Periodic minorants for the fluxonium potential 2φ² + 6 cos φ − 0.6 cos 2φ

A Josephson junction shunted by an inductor, at half a flux quantum, has H = 4n² + V in units of its charging energy, with V = 2φ² + 6 cos φ − 0.6 cos 2φ. Here n = −i d/dφ, and φ runs over the whole line. Bound the two lowest levels, E₀ and E₁.

Bounds, including those on π² and E₁ − E₀, are rounded outwards (lower ones down, upper ones up). Gaps come from the printed numbers.

Replacing the cosines by −6.6 leaves an oscillator of frequency √32, so E₀ ≥ −3.78 and E₁ ≥ 1.88. To do better, take a whole number M, put z = cos(φ/M), and keep the first J of the positive terms in φ² = M²[2(1 − z) + (1/3)(1 − z)² + (4/45)(1 − z)³ + …], for |φ| ≤ πM. Neumann cuts at ±πM only lower the levels, so in each parity the lesser of the inner level and the least V outside is a lower bound. With M = 2, V > 71.8 outside, as π² > 9.8, and J = 1 gives V ≥ −4.8z⁴ + 16.8z² − 16z + 9.4 inside. The inner problem's lowest even and odd states ψ have the sign of a factor G, so μₜ = ∫zᵗGψ dφ are moments of a positive measure (Handy and Bessis). Write (H − E)Gh(z) = GR, with primes for d/dz. Then ∫GRψ dφ = 0 is their recursion.
For E₀, with G = 1 and μ₀ = 1:
  R = (z² − 1)h″ + zh′ + (−4.8z⁴ + 16.8z² − 16z + 9.4 − E)h
  −4.8μₜ₊₄ + 16.8μₜ₊₂ − 16μₜ₊₁ + [0.2(5t² + 47) − E]μₜ − t(t − 1)μₜ₋₂ = 0
  μ₄ = (47 − 5E − 80μ₁ + 84μ₂)/24
  μ₅ = (52μ₁ − 5Eμ₁ − 80μ₂ + 84μ₃)/24
  μ₆ = (309 − 35E − 560μ₁ + 722μ₂ − 10Eμ₂ − 160μ₃)/48
At E = 5.95,
  h = z⁴ − 30z³ + 40z² + 70z + 32
  h′ = 4z³ − 90z² + 80z + 70
  h″ = 12z² − 180z + 80
  R = −4.8z⁸ + 144z⁷ − 175.2z⁶ − 856z⁵ + 1017.85z⁴ + 162.5z³ − 296.4z² − 20.5z + 30.4
R is positive for −1 < z < 1, with minimum 0.97 at z ≈ 0.456. As h > 0 too, the local energy E + R/h exceeds E, and E₀ > 5.95 (Barta).
For E₁, with G = sin(φ/4) and μ₀ = 1:
  R = (z² − 1)h″ + (2z + 1)h′ + (−4.8z⁴ + 16.8z² − 16z + 9.65 − E)h
  −4.8μₜ₊₄ + 16.8μₜ₊₂ − 16μₜ₊₁ + [0.05(20t² + 20t + 193) − E]μₜ + tμₜ₋₁ − t(t − 1)μₜ₋₂ = 0
  μ₄ = (193 − 20E − 320μ₁ + 336μ₂)/96
  μ₅ = (20 + 233μ₁ − 20Eμ₁ − 320μ₂ + 336μ₃)/96
  μ₆ = (1271 − 140E − 2160μ₁ + 2978μ₂ − 40Eμ₂ − 640μ₃)/192
At E = 8.255,
  h = z⁶ + 0.4z⁵ − 2.7z⁴ − 1.3z³ + 5.47z² + 7.25z + 2.704
  h′ = 6z⁵ + 2z⁴ − 10.8z³ − 3.9z² + 10.94z + 7.25
  h″ = 30z⁴ + 8z³ − 32.4z² − 7.8z + 10.94
  R = −4.8z¹⁰ − 1.92z⁹ + 29.76z⁸ − 3.04z⁷ − 34.621z⁶ + 5.118z⁵ + 13.9503z⁴ − 1.9335z³ − 1.62215z² + 0.08975z + 0.08208
R is positive for −1 < z < 1, with minimum 0.0088 at z ≈ 0.342. Also h > 0, so E₁ > 8.255.

The table has the best bounds found for other M and J too, each with an exactly checked h. Diagonalization guides the choice of M, E and the highest moment, and the times leave out the lower orders run first. The gap is from E₀'s lower bound to its best upper bound, which is given below, relative to E₁ − E₀ ≈ 2.69.

M | J | highest moment in either parity | E₀ ≥ | E₁ ≥ | gap | seconds
2 | 1 | 12 | 6.13 | 8.26 | 0.10 | 0.2
2 | 2 | 12 | 6.368 | 8.95 | 0.015 | 0.2
3 | 1 | 16 | 6.29 | 8.75 | 0.044 | 0.3
3 | 3 | 20 | 6.40716 | 9.0983 | 3.6×10⁻⁴ | 0.5
4 | 4 | 32 | 6.408119 | 9.102454 | 6.3×10⁻⁶ | 1
5 | 8 | 40 | 6.40813561 | 9.102533834 | 1.7×10⁻⁷ | 3

For M = 3 and J = 3 the potential is −19.2z⁶ + 28.8z⁴ + 22.4z³ − 70.8z + 44.2. Moments up to z⁸, z¹², z¹⁶ and z²⁰ give E₀ ≥ 6.10, 6.378, 6.4066 and 6.40716.

From above, a Gaussian of variance v, and φ times it, have the energies
  1/v + 2v + 6 exp(−0.5v) − 0.6 exp(−2v)
  3/v + 6v + 6(1 − v) exp(−0.5v) − 0.6(1 − 4v) exp(−2v)

oscillator states of each parity | v | E₀ ≤ | E₁ ≤
1 | 1.4 | 6.458 | 9.52
4 | 0.7 | 6.40825 | 9.10275
12 | 0.5 | 6.40813607 | 9.102533847
45 | 0.3 | 6.40813607 | 9.102533848

So the best bounds put the transition energy E₁ − E₀ in [2.694397764, 2.694398237].